The quadrupole polarizability of a Coulomb tail with a modified core, in two dimensions

One particle moves in the 2D continuum with H = −½∇² + V and V = 1/(2r) − 2/(r + 1/2). The positive function ψ = (1 + 2r) exp(−r) solves Hψ = Eψ with E = −1/2, and so is the ground state. For W = r² cos 2φ, bound α = 2⟨Wψ|(H − E)⁻¹|Wψ⟩/⟨ψ|ψ⟩ from both sides, using only averages in ψ. Bounds are rounded outwards. Widths are taken from the printed bounds; other table entries, intermediate steps and diagnostics use unrounded values.

As an exception, percentages come from the printed numbers.

The density ψ² has ⟨r²⟩ = 87/22, ⟨r³⟩ = 123/11, ⟨r⁴⟩ = 75/2, ⟨r⁵⟩ = 3195/22 and ⟨r⁶⟩ = 28035/44. With u = rψ′/ψ, ⟨u²r²⟩ = 465/22, ⟨u²r³⟩ = 1935/22 and ⟨u²r⁴⟩ = 17955/44, and by parts ⟨2urᵏ⟩ = −(k + 2)⟨rᵏ⟩. The angular factor Y = cos 2φ has mean square 1/2, and −r²∇²Y = 4Y.

For a trial response Fψ, the energy above E is ½⟨|∇F|²⟩, so Hylleraas's principle reads α ≥ ⟨4FW − |∇F|²⟩. With F = f(r)Y this is (1/2)⟨4fr² − f′² − 4f²/r²⟩. The best multiple of r² gives Kirkwood's α ≥ (1/2)×75²/(348/11) = 20625/232 ≈ 88.90. Adding r³ gives the matrix [348/11, 1230/11; 1230/11, 975/2] and source v = (75, 3195/11), so f = 4393r²/3140 + 1079r³/3925 and α ≥ (1/2)×(6382149/34540) = 6382149/69080 ≈ 92.387.

From above, take any flow J that carries the induced charge, −∇·(ψ²J) = 2ψ²W. Then ⟨4FW − |∇F|²⟩ = ⟨|J|² − |J − ∇F|²⟩, so α ≤ ⟨|J|²⟩ (Thomson's principle), with no need for a gap. For J = aY r̂ + br∇Y, any a(r) fixes 4b = 2r³ + ra′ + (1 + 2u)a, and α ≤ (1/2)⟨a² + 4b²⟩. A purely angular flow gives α ≤ (1/2)⟨r⁶⟩ = 28035/88 ≈ 318.6. For a = cr, the bound is (1/8)[28035/11 − 2×300c + Bc²], with B = 4×(465/22) − 8×(87/22) = 582/11. At c = 550/97 it is α ≤ 904395/8536 ≈ 106.0. Two terms have B = [582/11, 2025/11; 2025/11, 16935/22] and the source 4v, so a = 22925r/9194 + 4197r²/4597 and α ≤ 37412985/404536 ≈ 92.484.

With n terms on each side (powers 2, 3, 4, 5, … in f, and one lower in a):
n | ms | α ≥ | α ≤ | width/α
1 | 1 | 88 | 106 | 19%
2 | 2 | 92.387 | 92.484 | 0.10%
3 | 5 | 92.422 | 92.454 | 0.035%
4 | 6 | 92.431 | 92.445 | 0.015%
6 | 15 | 92.4365 | 92.4390 | 0.0027%
8 | 28 | 92.43726 | 92.43789 | 0.00068%
12 | 64 | 92.437467 | 92.437533 | 7.1×10⁻⁵%

Before rounding, the width is exactly ⟨|J − ∇F|²⟩. The flow accounts for 75% of it at n = 1 and 48% at n = 2. Kirkwood's value, 20625/232, is 3.8% too low. Read backwards with the last row, Unsöld's α ≤ 2⟨W²⟩/Δ limits the gap Δ from E to this channel's spectrum to at most 0.4057. The continuum is 1/2 above E, so the channel holds a bound state.